Is there a gap in a four-state chain with the moves 02 ↔ 20, 10 ↔ 32 and 13 ↔ 31?

Each site of an infinite chain has the states |0⟩, |1⟩, |2⟩, |3⟩, and H = Σhᵢ, where hᵢ acts on 2 consecutive sites as P₁ + P₂ + P₃ + P₄, with orthogonal projectors on
P₁: 3|02⟩ − |20⟩
P₂: 2|10⟩ − |32⟩
P₃: |13⟩ − |31⟩
P₄: the span of |12⟩, |23⟩
Bound Δ, the infimum of the positive spectrum over all finite defects and domain walls between zero-energy states.

Lower bounds on the levels εₘ are rounded down.

The moves conserve the counts N(1) + N(2) and N(1) + N(3). Up to period 3, the repeating patterns on which no term acts are 0, 1, 2, 3, 03, 003 and 033.

On 3 sites, h₁+h₂ splits the strings on which it acts into connected classes. Those with the lowest nonzero levels are:
002 020 200 (and 1 more with this spectrum): [[9,−3,0], [−3,10,−3], [0,−3,1]]/10, eigenvalues 0, 7/10, 13/10
023 203: [[19,−3], [−3,1]]/10, characteristic polynomial 10x² − 20x + 1, eigenvalues (10 − 3√10)/10, (10 + 3√10)/10
102 120 322: [[17,−3,−4], [−3,11,0], [−4,0,2]]/10, characteristic polynomial (x − 1)(50x² − 100x + 9), eigenvalues (10 − √82)/10, 1, (10 + √82)/10
103 323 (and 1 more with this spectrum): [[4,−2], [−2,6]]/5, characteristic polynomial 5x² − 10x + 4, eigenvalues (5 − √5)/5, (5 + √5)/5
110 132 312: [[8,−4,0], [−4,7,−5], [0,−5,15]]/10, characteristic polynomial (x − 1)(5x² − 10x + 2), eigenvalues (5 − √15)/5, 1, (5 + √15)/5
113 131 311 (and 1 more with this spectrum): [[1,−1,0], [−1,2,−1], [0,−1,1]]/2, eigenvalues 0, 1/2, 3/2
130 310 332: [[5,−5,0], [−5,13,−4], [0,−4,2]]/10, characteristic polynomial x(5x² − 10x + 3), eigenvalues 0, (5 − √10)/5, (5 + √10)/5
213 231: [[1,−1], [−1,3]]/2, characteristic polynomial 2x² − 4x + 1, eigenvalues (2 − √2)/2, (2 + √2)/2

Lower bounds. Let εₘ be the least nonzero level of m consecutive terms with open ends. Terms more than 1 apart commute, so their products are ≥ 0, and ‖h‖ ≤ 1. Squaring the block and adding its translates, as Knabe did, then gives Δ ≥ (mεₘ − 1)/(m − 1), which no length below makes positive. A semidefinite program also looks for a γ for which H² − γH splits into positive m-term pieces and positive distant products, so Δ ≥ γ.
m | largest matrix | εₘ ≥ | in the class of | unknowns in the program | γ | seconds
2 | 3 | 0.0513 | 023 | 5 | fails (≈ −0.63) | 0.04
3 | 6 | 0.00501 | 0023 | 55 | fails (≈ −0.088) | 0.2
4 | 10 | 0.000544 | 00023 | 401 | fails (≈ −0.020) | 0.6
5 | 20 | 0.00006 | 000023 | – | not run | 0.8

Upper bounds. H maps a finite defect in such patterns only to other shapes and positions of it, and any positive level among these is at least Δ (z is the Bloch phase per step, tried at ±1). A search of dozens of defects for low levels gave these examples:
- …000 2 000… only hops, in steps of 1. On it 10H = 10 − 3z − 3z⁻¹. At z = 1 this is 2/5.
- …111 3 111… only hops, in steps of 1. On it 2H = 2 − z − z⁻¹. Its rank is 0 at z = 1 but 1 at z = −1. So a band rises continuously from zero, as about 0.50 times the squared change in wave number.

Hence Δ = 0, and no block of any length could give a positive bound.